Contact forces on a line: energy bounds for AAABC with masses 2 : 1 : 2

Particles on a continuous line, at zero total momentum, have H = Σpᵢ²/2mᵢ − Σgᵢⱼ δ(xᵢ − xⱼ), with ħ = 1, masses m_A = 2, m_B = 1 and m_C = 2, and couplings g_AA = 0, g_AB = 2, g_AC = 1 and g_BC = 1. Like particles are bosons. Bound the bottom E of the spectrum of AAABC, and test its stability.

Bounds given as decimals are rounded outwards (lower ones down, upper ones up), and decimal values of ε down. Percentages come from the printed numbers.

Pairs. If the kinetic energy is shared out as Σaᵢⱼpᵢⱼ², with pᵢⱼ conjugate to xᵢ − xⱼ, each attractive pair contributes at least −g²/4a. With μ the reduced mass, the naive a = 1/(8μ) drops the pairs' overall motion, and Hall and Post's a = (mᵢ + mⱼ)/(2μΣm) does not. Their optimized version also mixes spectators' momenta into each pᵢⱼ (particles are numbered alphabetically). Percentages are gaps to the best upper bound, relative to its size.
The attractive pairs AB, AC and BC get a = (3/16, 1/8, 3/16) and E ≥ 3 × (−16/3) + 3 × (−2) − 4/3 = −70/3 (163%), or a = (1/4, 2/9, 1/4) and E ≥ 3 × (−4) + 3 × (−9/8) − 1 = −131/8 (85%). With p₁₄ = (p₁ − p₄)/2 − (1/11)(p₂ + p₃), p₁₅ = (p₁ − p₅)/2 − (1/11)(p₂ + p₃) and p₄₅ = (p₄ − p₅)/2, the shares can be a = (0.47306, 0.23902, 0.21593), rounded down, and E ≥ −10.638 (20%).

Orderings. Cut space into the orderings of the particles, and split each contact's g into shares y and y′ for the two orderings that meet there. In one ordering, give the particles numbers u that step up by y from left to right. Completing the squares |∂ᵢΨ + 2mᵢuᵢΨ|², with Σmu shifted to 0, absorbs those shares and leaves the energy ε = −2[Σmu² − (Σmu)²/Σm], so E ≥ min ε. One choice is y = g/2. Another is Barta's, 2mᵢuᵢ = −∂ᵢ ln ψ for ψ = exp(−Σκᵢⱼ|xᵢ − xⱼ|) with κ = μg, and then ε is ψ's local energy. Mirror images are counted together.
Here κ = 0 (AA), 4/3 (AB), 1 (AC) and 2/3 (BC).
ordering | ε for y = g/2 | 2mu from ψ | its ε
AAABC | −67/9 | −7/3, −7/3, −7/3, 10/3, 11/3 | −13
AAACB | −19/9 | −7/3, −7/3, −7/3, 7/3, 14/3 | −49/3
AABAC | −187/9 | −7/3, −7/3, 2/3, 1/3, 11/3 | −19/3
AABCA | −115/9 | −7/3, −7/3, 2/3, 5/3, 7/3 | −5
AACAB | −67/9 | −7/3, −7/3, 1/3, −1/3, 14/3 | −41/3
AACBA | −11 | −7/3, −7/3, 1/3, 2, 7/3 | −55/9
ABAAC | −139/9 | −7/3, −2, 1/3, 1/3, 11/3 | −61/9
ABACA | −199/9 | −7/3, −2, 1/3, 5/3, 7/3 | −49/9
ACAAB | −55/9 | −7/3, −5/3, −1/3, −1/3, 14/3 | −13
BAAAC | −3 | −14/3, 1/3, 1/3, 1/3, 11/3 | −43/3
Halving is limited by ABACA, where u = (0, 1, 2, 5/2, 3) and E ≥ −2[79/2 − 16²/9] = −199/9 (149%). Barta's choice is limited by AAACB, and gives E ≥ −49/3 (84%).

Best shares. Maximizing min ε, with y + y′ ≥ g at each contact, is a convex problem, whose solution is rounded here. The last column compares its multipliers with the orderings' probabilities in the best one-term trial state, each rounded so that they add up to 1.
ordering | y | ε | probability
AAABC | 0, 0, 1.7, −0.29 | −9.193 | 0.086 / 0.072
AAACB | 0, 0, 0.89, 1.29 | −9.189 | 0.090 / 0.068
AABAC | 0, 0.87, 0.3, 0.58 | −9.235 | 0.091 / 0.099
AABCA | 0, 1.03, 0.23, 0.42 | −9.152 | 0.100 / 0.123
AACAB | 0, 0.57, 0.11, 1.71 | −9.260 | 0.112 / 0.092
AACBA | 0, 0.67, 0.77, 0.29 | −9.262 | 0.100 / 0.120
ABAAC | 0.1, 1.13, 0, 0.66 | −9.203 | 0.095 / 0.108
ABACA | 0.2, 0.97, 0.33, 0.34 | −9.208 | 0.107 / 0.133
ACAAB | 0.28, 0.43, 0, 1.8 | −9.185 | 0.118 / 0.102
BAAAC | 1.9, 0, 0, 0.72 | −9.247 | 0.101 / 0.083
So E ≥ −9.262, and with six decimals in y, E ≥ −9.214 (3.8%, 0.1 s).

Upper bounds. The state exp(−Σ c × gap between neighbours) is continuous if each rate c depends only on the two groups that the gap separates, and an ordering then has weight Π1/c, as does its mirror image.
Barta's ψ has c = 7/3 (A|AABC), 14/3 (B|AAAC), 11/3 (C|AAAB), 14/3 (AA|ABC), 13/3 (AB|AAC), 4 (AC|AAB) and 7 (BC|AAA), and the weighted mean of its ε gives E ≤ −8.361. Rates (3, 3.9, 3.7, 5.1, 4.7, 4.6, 6.4) give −8.807, and a sum of six such terms gives −8.873 (2.5 s).

Result. The same method bounds the fragments, whose energies are the break-up thresholds. For the whole cluster, −9.214 ≤ E ≤ −8.873. The thresholds obey E(AABC) ≥ −5.810, E(AAAB) ≥ −5.004, E(AAB) + E(AC) ≥ −3.556 and E(ABC) + E(AA) ≥ −2.782, and the rest are no lower than the last, so AAABC is stable by at least 3.0.